Random pinning in a harmonic honeycomb lattice with second neighbours: the zero-point energy

Atoms of mass 1 on the infinite honeycomb lattice with second neighbours (short bonds to first and long bonds to second neighbours) have one displacement x each. A site has 3 short bonds and 6 long bonds. A bond costs ½K(x_i − x_j)², with K = 4 (short) and 1 (long), and each site has a tether 2x². Independently, with probability 3/4, each tether has its stiffness multiplied by 9.
Bound the quantum ground-state energy per atom, e, with ħ = 1.

Bounds and ranges, including those in percent, are rounded outwards (lower ends down, upper ends up). Gaps and other percentages come from the printed bounds.

Let ξ = 1 or 9 be the factor on a tether's stiffness, so that ξ_k = ⟨ξᵏ⟩ = 7, 61, 547, 4921. With D the force-constant matrix in mass-weighted coordinates, e = ½ tr √D per atom. This is 2.303294 to 2.303295 if every ξ = 1, and 3.665153 to 3.665154 if every ξ = 9. It is jointly concave in the ξ's and, as a trace norm, jointly convex in their square roots. By Jensen's inequality, the uniform crystal with ξ = 7 gives e ≤ 3.380, and that with ξ = 25/4 = ⟨√ξ⟩² gives e ≥ 3.265. Raising one ξ lowers D^(−1/2), and with it the slope of e in any other, so e is also concave in the probability. Two pure domains thus give e ≥ 1/4 × 2.303294 + 3/4 × 3.665153 ≥ 3.324.

At most μ₀ = 1 mode per atom can have ω > 0. The moments μ_k = tr Dᵏ per atom are sums over closed walks on the atoms. Staying has the weight (18 + 4ξ)/m, and stepping along a bond −K/m. Using one tether j times brings a factor ξ_j:
μ₁ = 18 + 4ξ₁ = 46
μ₂ = 378 + 144ξ₁ + 16ξ₂ = 2362
μ₃ = 8448 + 4536ξ₁ + 864ξ₂ + 64ξ₃ = 127912
μ₄ = 195162 + 135168ξ₁ + 34560ξ₂ + 1728ξ₁² + 4608ξ₃ + 256ξ₄ = 7114522

Now 2e sums ω over the modes, and μ_k sums ω²ᵏ. By Hölder's inequality, e ≤ ½√(μ₀μ₁) ≤ 3.3912 and e ≥ ½√(μ₁³/μ₂) ≥ 3.2097. Polynomials that are nonnegative for ω ≥ 0 and have no odd power beyond ω, summed over the modes, do better:
(ω − 5)²(ω − 8)²(ω² + 26ω + 209) = ω⁶ − 218ω⁴ + 26601ω² − 175760ω + 334400 ≥ 0, so 351520e ≤ 334400μ₀ + 26601μ₁ − 218μ₂ + μ₃, or e ≤ 3.3314.
ω(ω − 6)²(ω − 7)²(211ω³ + 5486ω² + 51619ω + 184548) = 211ω⁸ − 37634ω⁶ + 2642851ω⁴ − 110470500ω² + 325542672ω ≥ 0, so 651085344e ≥ 110470500μ₁ − 2642851μ₂ + 37634μ₃ − 211μ₄, or e ≥ 3.3051.

Such polynomials with n double roots need the moments up to μ_2n, and the best roots are Gauss nodes. The moments are exact, from an expansion in the fluctuations of ξ with the listed number of terms.
n | μ_2n/μ_(2n−1) | terms | e ≥ | e ≤ | gap/upper bound | seconds from n − 1 to n
2 | 55.6 | 50 | 3.3156 | 3.3297 | 0.42% | 0.002
3 | 57.0 | 215 | 3.32649 | 3.32784 | 0.041% | 0.003
4 | 57.8 | 878 | 3.327467 | 3.327683 | 0.0065% | 0.006
5 | 58.3 | 3446 | 3.327642 | 3.327669 | 0.00081% | 0.02
6 | 58.7 | 13286 | 3.327661 | 3.327667 | 0.00018% | 0.08
In all, 3.327661 ≤ e ≤ 3.327667.

The random mixture lies 0.089% to 0.090% above two pure domains. At other probabilities, with n = 9:
probability | μ₁ | μ₂ | e ≥ | e ≤ | excess over domains
0.1 | 25.2 | 781.2 | 2.441172 | 2.441176 | 0.069% to 0.070%
0.25 | 30 | 1146 | 2.647132 | 2.647134 | 0.127% to 0.128%
0.5 | 38 | 1754 | 2.988431 | 2.988433 | 0.140% to 0.142%
0.9 | 50.8 | 2726.8 | 3.530352 | 3.530353 | 0.039% to 0.040%